When does a star of 3 + 5 + 1 relativistic bosons with masses 1, 3 and 6 collapse?

In the 3D continuum, H = Σ √(pᵢ² + mᵢ²) − GΣ mᵢmⱼ/rᵢⱼ, with ħ = c = 1. The bosons are 3 of mass 1 (A), 5 of mass 3 (B) and 1 of mass 6 (C). Bound G*, the coupling beyond which H has no lower bound.

Final and intermediate bounds are rounded outwards (lower ones down, upper ones up), with each t rounded up. Gaps come from the printed bounds.

1. Sharing out the pairs. By Kato's inequality, √(p² + m²) ≥ |p| ≥ 2/(πr) about any point. Split each pair's attraction between its two ends, and call a particle's total its load. Then H ≥ 0 if G times every load is at most 2/π. In units of G, the strengths total 3 for AA, 90 for BB, 45 for AB, 18 for AC and 90 for BC.
Split evenly, each A carries (3 + 0.5·45 + 0.5·18)/3 = 11.5, B carries (90 + 0.5·45 + 0.5·90)/5 = 31.5 and C carries (0.5·18 + 0.5·90) = 54. So G* ≥ 2/(π·54) ≥ 0.01178.
If A takes all of AB, A takes all of AC and B takes 0.67 of BC, each A carries (3 + 45 + 18)/3 = 22, B carries (90 + 0.67·90)/5 = 30.06 and C carries (0.33·90) = 29.7. So G* ≥ 2/(π·30.06) ≥ 0.02117.

2. A collapsing state. √(p² + m²) ≤ |p| + m, and e^(−ar) has ⟨|p|⟩ = 8a/(3π). Clouds from e^(−ar) and e^(−br) have ⟨1/r₁₂⟩ = ab(a² + 3ab + b²)/(a + b)³, which is 5a/8 at a = b. Put A in e^(−λr), B in e^(−5λr) and C in e^(−7λr). The kinetic energy is at most the rest mass plus 280λ/(3π). The attraction is Gλ times 3·5·1/8 + 90·5·5/8 + 45·5·(1² + 3·5 + 5²)/6³ + 18·7·(1² + 3·7 + 7²)/8³ + 90·5·7·(5² + 3·5·7 + 7²)/12³ ≥ 669.60. If that wins, ⟨H⟩ → −∞ as λ grows, so G* ≤ 280/(3π·669.60) ≤ 0.04437.

Result: 0.02117 ≤ G* ≤ 0.04437. Relative to the upper bound, 0.04437, the gaps are 73.5% (even split) and 52.3% (tuned split).

Below collapse, use √(p² + m²) ≥ t|p| + m√(1 − t²) with t ≥ πG·load/2, so that t|p| cancels each load. From above, ⟨√(p² + m²)⟩ ≤ √(⟨p²⟩ + m²). At G = 0.01, t = 0.346, 0.473, 0.467 puts the lowest energy above 3·√(1 − 0.346²) + 15·√(1 − 0.473²) + 6·√(1 − 0.467²) ≥ 21.336. Step 2's state at λ = 0.13 puts it below 3·√(0.13² + 1²) + 5·√(0.65² + 3²) + √(0.91² + 6²) − 0.01·0.13·669.60 ≤ 23.572, against the rest mass 24.

Second case. The bosons are 3 of mass 1 (A), 5 of mass 6 (B) and 1 of mass 10 (C).

1. Sharing out the pairs. In units of G, the strengths total 3 for AA, 360 for BB, 90 for AB, 30 for AC and 300 for BC.
Split evenly, each A carries (3 + 0.5·90 + 0.5·30)/3 = 21, B carries (360 + 0.5·90 + 0.5·300)/5 = 111 and C carries (0.5·30 + 0.5·300) = 165. So G* ≥ 2/(π·165) ≥ 0.003858.
If A takes all of AB, A takes all of AC and B takes 0.63 of BC, each A carries (3 + 90 + 30)/3 = 41, B carries (360 + 0.63·300)/5 = 109.8 and C carries (0.37·300) = 111. So G* ≥ 2/(π·111) ≥ 0.005735.

2. A collapsing state. Put A in a state so wide that only its rest mass counts, B in e^(−4λr) and C in e^(−5λr). The kinetic energy is at most the rest mass plus 200λ/(3π). The attraction is Gλ times 360·5·4/8 + 300·4·5·(4² + 3·4·5 + 5²)/9³ ≥ 1731.2. If that wins, ⟨H⟩ → −∞ as λ grows, so G* ≤ 200/(3π·1731.2) ≤ 0.012258.

Result: 0.005735 ≤ G* ≤ 0.012258. Relative to the upper bound, 0.012258, the gaps are 68.5% (even split) and 53.2% (tuned split).

At G = 0.004, t = 0.258, 0.690, 0.698 puts the lowest energy above 3·√(1 − 0.258²) + 30·√(1 − 0.690²) + 10·√(1 − 0.698²) ≥ 31.77. Step 2's state at λ = 0.46 puts it below 3 + 5·√(1.84² + 6²) + √(2.3² + 10²) − 0.004·0.46·1731.2 ≤ 41.46, against the rest mass 43.

Third case. The bosons are 3 of mass 3 (A), 5 of mass 4 (B) and 1 of mass 10 (C).

1. Sharing out the pairs. In units of G, the strengths total 27 for AA, 160 for BB, 180 for AB, 90 for AC and 200 for BC.
Split evenly, each A carries (27 + 0.5·180 + 0.5·90)/3 = 54, B carries (160 + 0.5·180 + 0.5·200)/5 = 70 and C carries (0.5·90 + 0.5·200) = 145. So G* ≥ 2/(π·145) ≥ 0.00439.
If A takes 0.57 of AB, A takes all of AC and B takes 0.64 of BC, each A carries (27 + 0.57·180 + 90)/3 = 73.2, B carries (160 + 0.43·180 + 0.64·200)/5 = 73.08 and C carries (0.36·200) = 72. So G* ≥ 2/(π·73.2) ≥ 0.00869.

2. A collapsing state. Put A in e^(−3λr), B in e^(−4λr) and C in e^(−6λr). The kinetic energy is at most the rest mass plus 280λ/(3π). The attraction is Gλ times 27·5·3/8 + 160·5·4/8 + 180·3·4·(3² + 3·3·4 + 4²)/7³ + 90·3·6·(3² + 3·3·6 + 6²)/9³ + 200·4·6·(4² + 3·4·6 + 6²)/10³ ≥ 1649.9. If that wins, ⟨H⟩ → −∞ as λ grows, so G* ≤ 280/(3π·1649.9) ≤ 0.01801.

Result: 0.00869 ≤ G* ≤ 0.01801. Relative to the upper bound, 0.01801, the gaps are 75.6% (even split) and 51.7% (tuned split).

At G = 0.006, t = 0.690, 0.689, 0.679 puts the lowest energy above 9·√(1 − 0.690²) + 20·√(1 − 0.689²) + 10·√(1 − 0.679²) ≥ 28.35. Step 2's state at λ = 0.32 puts it below 3·√(0.96² + 3²) + 5·√(1.28² + 4²) + √(1.92² + 10²) − 0.006·0.32·1649.9 ≤ 37.47, against the rest mass 39.